Is there a gap in a chain of 4 species with biased exchange?

Each site of an infinite chain has the states |0⟩, |1⟩, |2⟩, |3⟩, and H = Σhᵢ, where hᵢ acts on 2 consecutive sites as P₁ + P₂ + P₃ + P₄ + P₅ + P₆, with orthogonal projectors on
P₁: 2|01⟩ − 3|10⟩
P₂: |02⟩ − 2|20⟩
P₃: |03⟩ − 2|30⟩
P₄: |13⟩ − 2|31⟩
P₅: |23⟩ − 4|32⟩
P₆: the span of |11⟩, |22⟩
Bound Δ, the infimum of the positive spectrum over all finite defects and domain walls between zero-energy states.

All bounds are rounded outwards (lower ones down, upper ones up). The factor after “at least” comes from the printed bounds, and is rounded down.

The moves conserve the counts N(1), N(2) and N(3). Up to period 3, the repeating patterns on which no term acts are 0, 3 and 12.

Upper bounds. H maps a finite defect in such patterns only to other shapes and positions of it, and any positive level among these is at least Δ (z is the Bloch phase per step, tried at ±1). A search of hundreds of defects for low levels gave these examples:
- …333 2 333… only hops, in steps of 1. On it 17H = 17 − 4z − 4z⁻¹. At z = 1 this is 9/17.
- …000 2 000… only hops, in steps of 1. On it 5H = 5 − 2z − 2z⁻¹. At z = 1 this is 1/5.
- …000 1 000… only hops, in steps of 1. On it 13H = 13 − 6z − 6z⁻¹. At z = 1 this is 1/13.

On 3 sites, h₁+h₂ splits the strings on which it acts into connected classes. Those with the lowest nonzero levels are:
001 010 100: [[4,−6,0], [−6,13,−6], [0,−6,9]]/13, eigenvalues 0, 7/13, 19/13
002 020 200 (and 3 more with this spectrum): [[1,−2,0], [−2,5,−2], [0,−2,4]]/5, eigenvalues 0, 3/5, 7/5
011 101 110: [[17,−6,0], [−6,13,−6], [0,−6,22]]/13, eigenvalues 7/13, 19/13, 2
012 102 120: [[20,−30,0], [−30,58,−26], [0,−26,52]]/65, characteristic polynomial x(65x² − 130x + 56), eigenvalues 0, (65 − 3√65)/65, (65 + 3√65)/65
013 031 103 130 301 310 (and 1 more with this spectrum): [[33,−26,−30,0,0,0], [−26,65,0,0,−26,0], [−30,0,58,−26,0,0], [0,0,−26,65,0,−26], [0,−26,0,0,72,−30], [0,0,0,−26,−30,97]]/65, eigenvalues 0, 3/5 (×2), 7/5 (×2), 2
021 201 210: [[13,−26,0], [−26,72,−30], [0,−30,45]]/65, characteristic polynomial x(65x² − 130x + 49), eigenvalues 0, (65 − 4√65)/65, (65 + 4√65)/65
022 202 220 (and 1 more with this spectrum): [[6,−2,0], [−2,5,−2], [0,−2,9]]/5, eigenvalues 3/5, 7/5, 2
123 132 312: [[5,−20,0], [−20,97,−34], [0,−34,68]]/85, characteristic polynomial x(85x² − 170x + 69), eigenvalues 0, (85 − 4√85)/85, (85 + 4√85)/85
223 232 322: [[18,−4,0], [−4,17,−4], [0,−4,33]]/17, eigenvalues 13/17, 21/17, 2

Lower bounds. Let εₘ be the least nonzero level of m consecutive terms with open ends. Terms more than 1 apart commute, so their products are ≥ 0, and ‖h‖ ≤ 1. Squaring the block and adding its translates, as Knabe did, then gives Δ ≥ (mεₘ − 1)/(m − 1). Gosset and Mozgunov's weights j(m + 1 − j) on the terms give (25/18)(ε₃ − 3/10) at m = 3. A semidefinite program also finds a γ for which H² − γH splits into positive m-term pieces and positive distant products, so Δ ≥ γ.
m | largest matrix | εₘ ≥ | in the class of | Knabe | Gosset–Mozgunov | unknowns in the program | γ | seconds
2 | 6 | 0.5038 | 021 | 0.0076 | 0.0076 | 7 | 0.0769230 | 0.06
3 | 12 | 0.3472 | 0001 | 0.0208 | 0.0655 | – | not run | 0.03
4 | 30 | 0.2532 | 00001 | 0.00426 | 0.0633 | – | not run | 0.08
5 | 90 | 0.2005 | 000001 | 0.000625 | 0.0630 | – | not run | 0.2

A short certificate, checked exactly, is M = {h₁,h₂} + ΣᵢΣ_P aᵢ(P) Pᵢ ≥ 0, where h = ΣP:
projector | a₁, a₂ | 1 − Σa
P₁ | 6/13, 6/13 | 1/13
P₂ | 3/5, 21/65 | 1/13
P₃ | 1/2, 11/26 | 1/13
P₄, P₅, P₆ | 1/3, 23/39 | 1/13
The anticommutators have total weight 1 at distance 1, as in H², and farther terms commute and have products ≥ 0. So the translates of M add up to at most H² − (1/13)H, and Δ ≥ 1/13. On the tightest classes of connected states on which a term acts, M is
001 010 100: [[24,−60,36], [−60,150,−90], [36,−90,54]]/169, eigenvalues 0 (×2), 228/169
002 020 200: [[21,−68,52], [−68,227,−182], [52,−182,156]]/325, characteristic polynomial x(8125x² − 10100x + 231), eigenvalues 0, 0.0233, 1.22
003 030 300 (and 1 more with this spectrum): [[55,−162,104], [−162,493,−338], [104,−338,260]]/650, characteristic polynomial x(32500x² − 40400x + 1407), eigenvalues 0, 0.0359, 1.21
011 101 110: [[683,−414,108], [−414,450,−504], [108,−504,1033]]/507, eigenvalues 0.0130, 1.39, 2.87
012 102 120: [[600,−1290,780], [−1290,2793,−1716], [780,−1716,1092]]/4225, characteristic polynomial x(54925x² − 58305x + 504), eigenvalues 0, 0.00872, 1.05
013 031 103 130 301 310: eigenvalues 0, 0.0297, 0.0611, 1.19, 1.27, …
021 201 210: [[507,−1534,780], [−1534,4708,−2460], [780,−2460,1350]]/4225, characteristic polynomial x(4225x² − 6565x + 98), eigenvalues 0, 0.0151, 1.54
113 131 311: [[830,−698,156], [−698,837,−832], [156,−832,2395]]/975, characteristic polynomial (13x − 38)(24375x² − 30300x + 749), eigenvalues 0.0252, 1.22, 38/13
123 132 312: [[115,−616,312], [−616,3309,−1690], [312,−1690,884]]/3315, eigenvalues 0, 0.00523, 1.29
133 313 331: [[65,−208,156], [−208,687,−542], [156,−542,460]]/975, characteristic polynomial x(24375x² − 30300x + 749), eigenvalues 0, 0.0252, 1.22

The certificate meets the last defect's level, so Δ = 1/13 exactly. The level ε₅ exceeds Δ by a factor of at least 2.6.